Ground-state bootstrap of a double well coupled to a harmonic mode

On the whole of ℝ², with ħ = 1, H = 0.5p_x² + 0.25p_y² + V and
  V = (x² − 1)² + 2(y − x)².
Bound the ground energy E₀ on both sides.

Bounds, including derived ones, are rounded outwards (lower ones down, upper ones up). Widths, growth factors and percentages come from the printed numbers, and keep two significant digits.

Expanded, V = x⁴ − 4xy + 2y² + 1. The ground state is invariant under (x, y) → (−x, −y). The partial derivatives of V are
  V_x = 4x³ − 4y
  V_y = −4x + 4y
Stationarity, ⟨[H, O]⟩ = 0, gives
  O = xp_x: ⟨p_x²⟩ = 4⟨x⁴⟩ − 4⟨xy⟩
  O = yp_y: ⟨p_y²⟩ = −8⟨xy⟩ + 8⟨y²⟩
  O = 0.5xp_y − yp_x: −4⟨x³y⟩ − 2⟨x²⟩ + 2⟨xy⟩ + 4⟨y²⟩ = 0
So E₀ = ⟨ε⟩, with ε = 3x⁴ − 8xy + 4y² + 1.

Every state has ⟨O†O⟩ ≥ 0, and the ground state also has ⟨O†[H, O]⟩ ≥ 0, as O cannot lower its energy. For O = ∂_x + W, with a polynomial W, these are ⟨P⟩ ≥ 0 and ⟨N⟩ ≥ 0, where
  P = xV_x + W² − W_x, N = ½V_xx − 2WV_x + 0.5W_x² + 0.25W_y², and likewise in the other variables, with their own ⟨p²⟩ from above as the first term of P.

From below:
  O = ∂_x + 1.7x − 1.5y: P₁ = 4x⁴ + 2.89x² − 9.1xy + 2.25y² − 1.7
  O = ∂_y − 1.5x + 1.8y: P₂ = 2.25x² − 13.4xy + 11.24y² − 1.8
  ε − 0.5P₁ − 0.25P₂ = x⁴ − 2.0075x² − 0.1xy + 0.065y² + 2.3
This equals 1.22 + Σ vᵀGv, where the positive pivots of G's Gaussian elimination show that it is a sum of squares:
  v = (x², 1), G = [1, −1.02375; −1.02375, 1.08], pivots ≈ 1.0, 0.032
  v = (y, x), G = [0.065, −0.05; −0.05, 0.04], pivots ≈ 0.065, 0.0015
Hence E₀ ≥ 1.22.

Give weight 1 to x and weight 2 to y and each momentum. Both conditions, for all O up to a total weight, and stationarity, for products of two such O, form a semidefinite program in the moments. Its least and greatest ⟨H⟩ bound E₀, and its duals are checked exactly. The width between the bounds is relative to the zero-point energy, E₀ − min V ≈ 1.95.

constraints | free moments | lower | upper | width | seconds
⟨V⟩ with position moments only | 4 | 0 | none | — | 0.01
weight 2, without ⟨O†[H, O]⟩ ≥ 0 | 4 | 1.27 | none | — | 0.02
weight 2 (6 operators) | 4 | 1.27 | 2.10 | 0.43 | 0.04
weight 3 (10 operators) | 8 | 1.890 | 2.10 | 0.11 | 0.05
weight 4 (20 operators) | 13 | 1.9493 | 1.971 | 0.011 | 0.09
weight 5 (30 operators) | 22 | 1.950631 | 1.95135 | 3.7×10⁻⁴ | 0.2
weight 6 (50 operators) | 29 | 1.95069647 | 1.95069669 | 1.1×10⁻⁷ | 0.6

Trial states give E₀ ≤ 2.26 (Hartree product) and E₀ ≤ 1.95069650 (44 oscillator states a variable). The bootstrap's upper bound passes the first at weight 2.

With constraints left out at weight 5, each bound's distance from the opposite end of the best interval, [1.95069647, 1.95069650], grows by the factor in brackets:

restriction | lower | upper
no O above weight 2 mixes variables | 1.9440 (×100) | 2.002 (×79)
⟨O†O⟩ only without momenta | 1.94995 (×11) | 1.9561 (×8.3)
⟨O†[H, O]⟩ ≥ 0 only to weight 4, stationarity kept | 1.9493 (×21) | 1.971 (×31)
no O of weight 5 acts on x | 1.9493 (×21) | 1.971 (×31)
no O of weight 5 acts on y | 1.95033 (×5.6) | 1.9580 (×11)

The same constraints bound other means. The further columns are uncertified.

mean of | certified at weight 5 | a loose optimum at weight 2, without ⟨O†[H, O]⟩ ≥ 0 | Hartree product state
x² | [0.54881, 0.54972] | 1.03 | 0.65
y² | [0.5123, 0.5136] | 0.95 | 0.63
xy | [0.3827, 0.3839] | 0.84 | 0.45
x⁴ | [0.6544, 0.6560] | 1.05 | 0.78
p_x² | [1.0867, 1.0883] | 0.86 | 1.33

O = 0.59x + y − 0.08x³ has zero mean, ⟨O[H, O]⟩ ≤ 0.3652 and ⟨O²⟩ ≥ 1.0314, so E₁ − E₀ ≤ 0.355 (diagonalization gives 0.337). The variance of y is at least 0.512, so the dipole sum rule makes its polarizability at least 8 × 0.512² ≥ 2.097. A Gaussian with variances 0.18 and 0.18, centred at (−0.68, −0.68), gives E₀ ≤ 2.288, above the best upper bound by 17% of the zero-point energy.